Freezing one spin at a time: a lower bound for a seven-site cluster with nine bonds in the Hubbard model

The seven sites have one orbital each, and the nine bonds are 1–2–3–4–5, 1–6, 1–7, 2–4, 2–5 and 2–6. The Hamiltonian is H = −t Σ hᵢⱼ + U Σ nᵢ↑nᵢ↓, where hᵢⱼ = Σσ (c†ᵢσ cⱼσ + h.c.) hops along a bond. Here t = −1 and U = 4, so energies are in units of |t|.

We bound E₀, the lowest energy of this finite lattice model with six electrons, from below using only 7×7 matrices.

Bounds are rounded outwards (lower ones down, upper ones up), unless marked “about”. Gaps and percentages come from the printed numbers.

The one-electron levels are −1.875, −1.414, −1.251, 0, 0.143, 1.414 and 2.983, so six free electrons close a shell below a gap of 1.251. Minimizing the one-body part and the interaction separately gives about −9.08. From above, the best determinant found, which breaks spin symmetry with |n↑ − n↓| up to 0.82, gives −4.430 and a Lanczos vector of spin 0 over 1225 determinants gives E₀ ≤ −5.334, a correlation energy of 0.904.

Every multiplet has a state with three electrons of each spin. Write H = H↑ + H↓, where H↑ has the up spins' one-body terms and half of the interaction. The down electrons don't move in H↑ (a Falicov–Kimball model), so its minimum is found by freezing them on three sites, raising those by 2, and filling the lowest three levels. H↓ has the same minimum. There are 35 patterns, in 25 symmetry classes, and all were bounded in interval arithmetic in <0.01 s. These are the lowest eight and the highest two. A bond is cut if just one of its ends holds a frozen electron.

frozen on | equivalent patterns | bonds cut | moving electrons there | energy ≥
{3, 5, 7} | 1 | 5 | 0.36 | −3.4292
{3, 6, 7} | 2 | 5 | 0.36 | −3.3145
{3, 5, 6} | 1 | 6 | 0.47 | −3.1377
{3, 4, 7} | 2 | 4 | 0.35 | −3.1339
{1, 3, 7} | 2 | 4 | 0.39 | −3.1142
{1, 3, 6} | 2 | 5 | 0.36 | −3.0391
{2, 3, 7} | 2 | 6 | 0.52 | −2.9808
{1, 3, 5} | 1 | 7 | 0.55 | −2.8944
{1, 2, 6} | 1 | 4 | 0.75 | −2.2019
{1, 2, 4} | 1 | 7 | 0.63 | −2.0813

With {3, 5, 7} frozen, the filled levels are −1.582, −1.154 and −0.693, and the next is 1.180. Before rounding, the filled levels add up to the table's first energy, so E₀ ≥ 2×(−3.4292) = −6.8584. That closes 59% of the distance from −9.08 to the upper bound and leaves 169% of the correlation energy.

Nothing yet makes the frozen and the moving electrons share one density, as the two spins do at Sᶻ = 0 in any multiplet. Adding Σ wᵢ(nᵢ↑ − nᵢ↓) to H↑ and subtracting it from H↓ leaves H unchanged, and keeps the halves mirror images. A moving electron now pays wᵢ and a frozen one −wᵢ. The table gives mean densities per spin and site for the pattern above, each rounded on its own, and tuned values of w, with w₁ = 0.

equivalent sites | frozen | moving | trial state | w
1 | 0 | 0.62 | 0.45 | 0
2 | 0 | 0.66 | 0.48 | 0.13
3, 5 | 1 | 0.15 | 0.37 | −0.32
4 | 0 | 0.81 | 0.45 | −0.04
6 | 0 | 0.56 | 0.43 | −0.23
7 | 1 | 0.06 | 0.44 | −0.28

lowest patterns now | bonds cut | filled levels' sum ≥ | Σw over the pattern | energy ≥
{1, 3, 6} | 5 | −3.4087 | −0.55 | −2.8587
{2, 3, 7} | 6 | −3.3251 | −0.47 | −2.8551
{2, 3, 4} | 4 | −3.0847 | −0.23 | −2.8547
{2, 4, 6} | 6 | −2.9903 | −0.14 | −2.8503
{3, 4, 7} | 4 | −3.4889 | −0.64 | −2.8489
{1, 6, 7} | 2 | −3.3563 | −0.51 | −2.8463

So E₀ ≥ 2×(−2.8587) = −5.7174, and the gap shrinks by 75%, to 42% of the correlation energy. For other U and electron numbers N the same steps give:

U | N | a lowest pattern at w = 0 | bonds cut | E₀ ≥ | with tuned w | E₀ ≤ (determinant)
−4 | 6 | {1, 2, 4} | 7 | −17.377 | −16.674 | −15.862
0.5 | 6 | {3, 5, 7} | 5 | −8.693 | −8.401 | −8.368
2 | 6 | {3, 5, 7} | 5 | −7.745 | −6.810 | −6.292
8 | 6 | {3, 5, 7} | 5 | −5.875 | −4.930 | −3.423
16 | 6 | {1, 6, 7} | 2 | −5.397 | −4.509 | −3.072
4 | 2 | {4} | 3 | −3.747 | −3.393 | −3.289
4 | 4 | {6, 7} | 3 | −6.223 | −5.810 | −4.860
4 | 8 | {1, 2, 3, 5} | 6 | −2.568 | −2.477 | −1.328
4 | 10 | {1, 2, 3, 4, 6} | 3 | 4.027 | 4.776 | 5.535
4 | 12 | {1, 2, 3, 4, 5, 6} | 1 | 14.064 | 14.568 | 14.807